The best order of 5 unequal line charges in a quartic well

5 classical particles move on the x axis: 1 of kind A (charge q = 1, trap energy 0.25x⁴), 2 of kind B (charge q = 4, trap energy x⁴), 1 of kind C (charge q = 6, trap energy 1.5x⁴) and 1 of kind D (charge q = 9, trap energy 2.25x⁴). A pair at distance r adds −qq′ ln r. Find the order in the ground state, and enclose its energy E₀.

Bounds, including the cost of other orders, are rounded outwards (lower ones down, upper ones up), and the closest rival's energy down and its slack up. Percentages come from the printed bounds.

In a fixed order each pair energy is convex in x′ − x, so it lies above its tangent at trial positions, a constant force qq′/r. The particles then decouple. With G the net force on one from the others, minimizing qx⁴/4 − Gx gives E ≥ E_trial − Σ [qx⁴/4 − Gx + ¾(G⁴/q)^(1/3)] for that whole order. Take CBABD at −2.05, −1.06, −0.35, 0.42, 1.84. For each later particle, a row gives the distance, the pair energy and the force on that particle.
C₁ | 0.99, 0.2412, 24.242 | 1.7, −3.1838, 3.529 | 2.47, −21.7012, 9.717 | 3.89, −73.3541, 13.882
B₂ | 0.71, 1.37, 5.634 | 1.48, −6.2727, 10.811 | 2.9, −38.3296, 12.414
A₃ | 0.77, 1.0455, 5.195 | 2.19, −7.0551, 4.11
B₄ | 1.42, −12.6236, 25.352
particle | G | qx³ | slack
C₁ | −51.37 | −51.691 | 0.00068
B₂ | −4.617 | −4.764 | 0.00081
A₃ | −0.142 | −0.043 | 0.0096
B₄ | 0.371 | 0.296 | 0.0012
D₅ | 55.758 | 56.066 | 0.00052
The rows' pair energies sum to −97.9979 − 43.2323 − 6.0096 − 12.6236, and the trap adds 53.5790. The minimum for CBABD is therefore in [−106.298, −106.284].

trial for CBABD | lower | upper | gap/(Σ_pairs qq′)
equal spacing 1 from −2.2, matched to the equilibrium | −139 | −101 | 18%
equilibrium rounded to 0.1 | −107.2 | −105.9 | 0.61%
equilibrium rounded to 0.01 | −106.298 | −106.284 | 0.0066%
equilibrium rounded to 0.001 | −106.28605 | −106.28588 | 8.0×10⁻⁵%
Here Σ_pairs qq′ = 213.

The closest rival, CBBAD, taken at −2.05, −1.05, 0.07, 0.83, 1.84, has the unbalanced forces 0.405, −0.24, 0.003, −0.009, −0.477, so it can't go below its energy less its slack, −106.2097 − 0.0046 = −106.2143. Certifying all 30 orders (up to reflection) at their equilibria, in interval arithmetic, took 0.04 s. The table has the lowest 14 and the highest two.
rank | order | spacings | E, at least
1 | CBABD | 0.99, 0.70, 0.77, 1.42 | −106.28590
2 | CBBAD | 0.99, 1.12, 0.76, 1.01 | −106.2118
3 | CABBD | 0.67, 0.61, 1.18, 1.43 | −105.851
4 | ACBBD | 0.63, 1.06, 1.20, 1.43 | −105.586
5 | BCABD | 0.93, 0.88, 0.80, 1.43 | −105.26
6 | BCBAD | 0.93, 1.32, 0.77, 1.02 | −105.15
7 | ADBBC | 0.82, 1.54, 1.15, 1.00 | −104.86
8 | BACBD | 0.49, 0.68, 1.42, 1.45 | −104.14
9 | ABCBD | 0.49, 0.97, 1.42, 1.45 | −104.12
10 | ADBCB | 0.82, 1.56, 1.35, 0.94 | −103.76
11 | BBCAD | 0.77, 1.21, 1.01, 1.05 | −103.32
12 | BBACD | 0.77, 0.63, 0.94, 1.69 | −102.99
13 | ABBCD | 0.49, 0.80, 1.33, 1.71 | −102.53
14 | BABCD | 0.49, 0.53, 1.32, 1.70 | −102.52
29 | BBDAC | 0.79, 1.60, 1.12, 0.72 | −96.20
30 | ACDBB | 0.64, 1.62, 1.61, 0.80 | −95.73
The first equilibrium's energy is at most −106.28589. So −106.28590 ≤ E₀ ≤ −106.28589, and the ground state is CBABD. Any inequivalent order costs at least 0.074 more, about 0.035% of Σ_pairs qq′.